Is there a complete gap above band 1 of a centred rectangular lattice with plane group c2mm?

An atom in the infinite continuum has H = −∇² + V with

V = 2.5 cos x cos y.

The coordinates are the phases bᵢ·r of the conventional cell's reciprocal basis, so ∇² = ∂x² + 1.5∂y², with energies in units of ħ²b₁²/2m. Reciprocal vectors G = (h, j) have integer entries with h + j even, and |G|² = h² + 1.5j². Bound Δ = min E₂(k) − max E₁(k), over the whole Brillouin zone of the primitive cell.

Bounds are rounded outwards (lower ones down, upper ones up), and squared distances are rounded up. Percentages and bounds on Δ come from the printed numbers, unless marked “before rounding” or “by slope”.

Term by term, V ≥ v = −(2.5×1) = −2.5. Treated as separate oscillators (uncertified), the wells give Δ ≈ 2.2.

well at (in units of π) | per primitive cell | V | curvatures κ | quanta √(2κ) | lowest level
(0, 1) | 1 | −2.50 | 2.50, 3.75 | 2.24, 2.74 | −0.01

Symmetry and time reversal leave 1/4 of the zone, a quadrilateral with corners Γ = (0, 0), (1, 0), (1, 1/6) and (0, 5/6), where |k|² ≤ 25/24. Plane waves up to a cutoff give upper bounds. On the rest H(k) ≥ d(G) = (|G| − |k|max)² − 2.5. If every d exceeds 2.1, subtracting Σ V|G⟩⟨G|V/(d − 2.1) over them (Schur) gives a lower matrix, whose levels below 2.1 are lower bounds at every k. Where a coarse search puts the edges, the two matrices give:

G² up to | waves | least d | E₁ at (1, 0) | E₂ at (1, 0)
6 | 9 | (√10 − 1.02)² − 2.5 ≈ 2.09 | ≤ −0.099, no lower bound | ≤ 0.916, no lower bound
16 | 23 | (√22 − 1.02)² − 2.5 ≈ 11.0 | [−0.16706, −0.16649] | [0.82555, 0.82640]
38.5 | 51 | (√40 − 1.02)² − 2.5 ≈ 25.6 | [−0.166826, −0.166825] | [0.825858, 0.825859]

With 51 waves, the symmetry points and corners show that Δ ≤ 0.826 + 0.167 = 0.993:

k | levels for V = 0 | E₁ | E₂
Γ | 0, 5/2 (×4) | [−0.571, −0.570] | [2.029, 2.030]
(1/2, 1/2) | 5/8 (×2) | [−0.360, −0.359] | [0.859, 0.860]
(1, 0) | 1 (×2) | [−0.167, −0.166] | [0.825, 0.826]
(1, 1/6) | 25/24 (×3) | [−0.195, −0.194] | [0.865, 0.866]

In between, use that H(k) − |k|² is affine in k. Cut the domain into six cells and freeze the lowest state of each centre. Its energy is at least E₁ and convex in k, so the corners prove E₁ ≤ 0.035, as the worst cell keeps the better bound that the same test gave on a larger cell, from which it was cut:

corners | top Ritz value there | bound kept from a larger cell
Γ, (1/2, 1/12), (1/2, 1/2) | −0.481, −0.387, −0.158 | –
Γ, (1/2, 1/2), (0, 5/12) | −0.478, −0.160, −0.406 | –
Γ, (1, 0), (1/2, 1/12) | −0.453, 0.137, −0.402 | 0.035 on Γ, (1, 0), (1, 1/6)
(0, 5/12), (1/2, 1/2), (0, 5/6) | −0.337, −0.264, −0.062 | –
(1/2, 1/12), (1, 0), (1, 1/6) | −0.248, −0.092, −0.110 | –
(1/2, 1/12), (1, 1/6), (1/2, 1/2) | −0.298, −0.038, −0.281 | –

For E₂, cut the domain afresh, and in each cell add to the lower matrix a large multiple of the projector on the centre's lowest state. That has rank one, so the least eigenvalue μ is still at most E₂. For any point c, μ − |k − c|² is concave in k, so its least value at the corners bounds the whole cell. With rounded entries this gives E₂ ≥ 0.652:

corners | μ there | c | squared distance to c | least difference
Γ, (1/2, 0), (1/2, 1/12) | 1.990, 1.266, 1.206 | (1/2, 1/12) | 0.261, 0.011, 0 | 1.206
Γ, (1/2, 1/12), (1/2, 1/2) | 1.975, 1.219, 0.678 | (1/2, 1/2) | 0.625, 0.261, 0 | 0.678
Γ, (1/2, 1/2), (0, 5/6) | 1.963, 0.736, 0.843 | (0.31, 0.62) | 0.673, 0.058, 0.165 | 0.678
(1/2, 0), (1, 0), (1/2, 1/12) | 1.252, 0.652, 1.206 | (1, 0) | 0.250, 0, 0.261 | 0.652
(1/2, 1/12), (1, 0), (1, 1/6) | 1.079, 0.765, 0.799 | (1, 0.02) | 0.257, 0.001, 0.033 | 0.764
(1/2, 1/12), (1, 1/6), (1/2, 1/2) | 1.133, 0.721, 0.840 | (0.82, 0.29) | 0.167, 0.056, 0.169 | 0.665

Conversely, E₁ ≥ −0.16682540 at (1, 0) and E₂ ≤ 0.82585845 there too, so Δ ≤ 0.99268385. The slack is the distance to that, as a share of its size. Now bisect the worst cell repeatedly, each half keeping its parent's bound if that is better. Here the corner values and distances aren't rounded. For comparison, the last column uses only that √(E + 2.5) has slope at most 1 in k, with at least as many cells.

cells | max E₁ ≤ | min E₂ ≥ | Δ ≥ | slack | time | Δ ≥, by slope
2 + 2 | 0.187 | 0.254 | 0.067 | 93% | 13 ms | −3.219
6 + 6 | 0.035 | 0.652 | 0.617 | 38% | 55 ms | −1.716
24 + 24 | −0.151 | 0.808 | 0.959 | 3.4% | 0.3 s | −0.106
100 + 100 | −0.16682512 | 0.82585840 | 0.99268352 | 3.3×10⁻⁵% | 1.1 s | 0.600

So 0.99268352 ≤ Δ ≤ 0.99268385, and the gap is complete. Before rounding, the cutoff's uncertainty in the two levels behind the upper bound makes up 46% of this interval. Discarding the cells whose bounds rule them out puts the maximum within 0.0028 of (1, 0) and the minimum within 0.0007 of (1, 0), up to symmetry. The oscillator estimate is about 2.2 times the gap.

The same proof at other depths gives:

V scaled by | max E₁ | min E₂ | Δ
0.25 | [0.839, 0.840] | [0.755, 0.756] | [−0.085, −0.083]
0.5 | [0.538, 0.539] | [0.836, 0.837] | [0.297, 0.299]
0.75 | [0.196, 0.197] | [0.869, 0.870] | [0.672, 0.674]
1 | [−0.16682540, −0.16682512] | [0.82585840, 0.82585845] | [0.99268352, 0.99268385]

The gap opens between 0.25 and 0.5 times this depth.